Testing whether energies add for a hindered plane rotor

(a) A plane rotor has H = −d²/dθ² + V with V = (1/4) cos 2θ − (1/4) cos 4θ, on 2π-periodic functions and in units of its rotational constant. E₀ is its lowest energy. The ground state has no node, so work among states even in θ. With c = cos θ ∈ [−1, 1], V = −2c⁴ + 5c²/2 − 1/2. Let e₁ and e₂ be the corresponding energies with V replaced by V₁ = −2c⁴ and by V₂ = 5c²/2 − 1/2. Prove or refute the claim E₀ ≥ e₁ + e₂.
(b) As in (a), with V = 9 cos 2θ − (1/4) cos 4θ (which becomes −2c⁴ + 20c² − 37/4) and V₂ = 20c² − 37/4.

Bounds are rounded outwards (lower ones down, upper ones up). Percentages and bounds on e₁ + e₂ come from the rounded numbers as printed.

(a) Adding the two Hamiltonians counts the kinetic energy twice, so the claim is not automatic. For real W(θ), integrating ‖ψ′ + Wψ‖² by parts gives H = A†A + U, with A = d/dθ + W and U = V + W′ − W². As A†A ≥ 0, H ≥ inf U, and a number lies under U if the difference can be written with no negative term.

For V₁. Take ψ = 1 + 2c²/3, so that ψ′ = −(4c/3) sin θ. Averaging over the normalized measure, ⟨cⁿ⁺²⟩/⟨cⁿ⟩ = (n + 1)/(n + 2) and odd moments vanish, so ⟨c²⟩ = 1/2, ⟨c⁴⟩ = 3/8, ⟨c⁶⟩ = 5/16 and ⟨c⁸⟩ = 35/128. Then
  norm = ⟨4c⁴/9 + 4c²/3 + 1⟩ = 1/6 + 2/3 + 1 = 11/6
  kinetic = ⟨−16c⁴/9 + 16c²/9⟩ = −2/3 + 8/9 = 2/9
  potential = ⟨−8c⁸/9 − 8c⁶/3 − 2c⁴⟩ = −35/144 − 5/6 − 3/4 = −263/144
and e₁ ≤ (2/9 − 263/144)/(11/6) = −7/8 = −0.875.

For V₂. Take ψ = 1 − c²/2, so that ψ′ = c sin θ. Averaging over the normalized measure, ⟨cⁿ⁺²⟩/⟨cⁿ⟩ = (n + 1)/(n + 2) and odd moments vanish, so ⟨c²⟩ = 1/2, ⟨c⁴⟩ = 3/8 and ⟨c⁶⟩ = 5/16. Then
  norm = ⟨c⁴/4 − c² + 1⟩ = 3/32 − 1/2 + 1 = 19/32
  kinetic = ⟨−c⁴ + c²⟩ = −3/8 + 1/2 = 1/8
  potential = ⟨5c⁶/8 − 21c⁴/8 + 3c² − 1/2⟩ = 25/128 − 63/64 + 3/2 − 1/2 = 27/128
and e₂ ≤ (1/8 + 27/128)/(19/32) = 43/76 < 0.566.

For V. With W = ac sin θ, U = (a² − 2)c⁴ + (−a² + 2a + 5/2)c² − a − 1/2, and inf U is largest near a = −0.250. For W = −(c/4) sin θ,
  W′ = 1/4 − c²/2 and W² = c²/16 − c⁴/16
  U = −31c⁴/16 + 31c²/16 − 1/4
  U + 1/4 = 31c²/16 − 31c⁴/16 = (31/16)c²(1 − c²) ≥ 0
so E₀ ≥ −1/4 = −0.25.

So e₁ + e₂ ≤ −0.309 < −0.250 ≤ E₀, and the claim is true here. Numerically (uncertified) e₁ ≈ −0.8793, e₂ ≈ 0.5624 and E₀ ≈ −0.0101, so the sum is off by 63% of the zero-point energy (0.490).

(b) For V₁. Take ψ = 1 + 2c²/3, so that ψ′ = −(4c/3) sin θ. Averaging over the normalized measure, ⟨cⁿ⁺²⟩/⟨cⁿ⟩ = (n + 1)/(n + 2) and odd moments vanish, so ⟨c²⟩ = 1/2, ⟨c⁴⟩ = 3/8, ⟨c⁶⟩ = 5/16 and ⟨c⁸⟩ = 35/128. Then
  norm = ⟨4c⁴/9 + 4c²/3 + 1⟩ = 1/6 + 2/3 + 1 = 11/6
  kinetic = ⟨−16c⁴/9 + 16c²/9⟩ = −2/3 + 8/9 = 2/9
  potential = ⟨−8c⁸/9 − 8c⁶/3 − 2c⁴⟩ = −35/144 − 5/6 − 3/4 = −263/144
and e₁ ≤ (2/9 − 263/144)/(11/6) = −7/8 < −0.87.

For V₂. Take ψ = 1 − 5c²/3 + 2c⁴/3, so that ψ′ = (10c/3 − 8c³/3) sin θ. Averaging over the normalized measure, ⟨cⁿ⁺²⟩/⟨cⁿ⟩ = (n + 1)/(n + 2) and odd moments vanish, so ⟨c²⟩ = 1/2, ⟨c⁴⟩ = 3/8, ⟨c⁶⟩ = 5/16, ⟨c⁸⟩ = 35/128 and ⟨c¹⁰⟩ = 63/256. Then
  norm = ⟨4c⁸/9 − 20c⁶/9 + 37c⁴/9 − 10c²/3 + 1⟩ = 35/288 − 25/36 + 37/24 − 5/3 + 1 = 29/96
  kinetic = ⟨−64c⁸/9 + 224c⁶/9 − 260c⁴/9 + 100c²/9⟩ = −35/18 + 70/9 − 65/6 + 50/9 = 5/9
  potential = ⟨80c¹⁰/9 − 437c⁸/9 + 925c⁶/9 − 3769c⁴/36 + 305c²/6 − 37/4⟩ = 35/16 − 15295/1152 + 4625/144 − 3769/96 + 305/12 − 37/4 = −793/384
and e₂ ≤ (5/9 − 793/384)/(29/96) = −1739/348 < −4.99.

For V. With W = ac sin θ, U = (a² − 2)c⁴ + (−a² + 2a + 20)c² − a − 37/4, and inf U is largest near a = −3.89. For W = −4c sin θ,
  W′ = 4 − 8c² and W² = 16c² − 16c⁴
  U = 14c⁴ − 4c² − 21/4
  U + 155/28 = 14c⁴ − 4c² + 2/7 = 14(c² − 1/7)² ≥ 0
so E₀ ≥ −155/28 > −5.54.

So e₁ + e₂ ≤ −5.86 < −5.54 ≤ E₀, and the claim is true here. Numerically (uncertified) e₁ ≈ −0.879, e₂ ≈ −5.050 and E₀ ≈ −5.121, so the sum is off by 20% of the zero-point energy (4.13).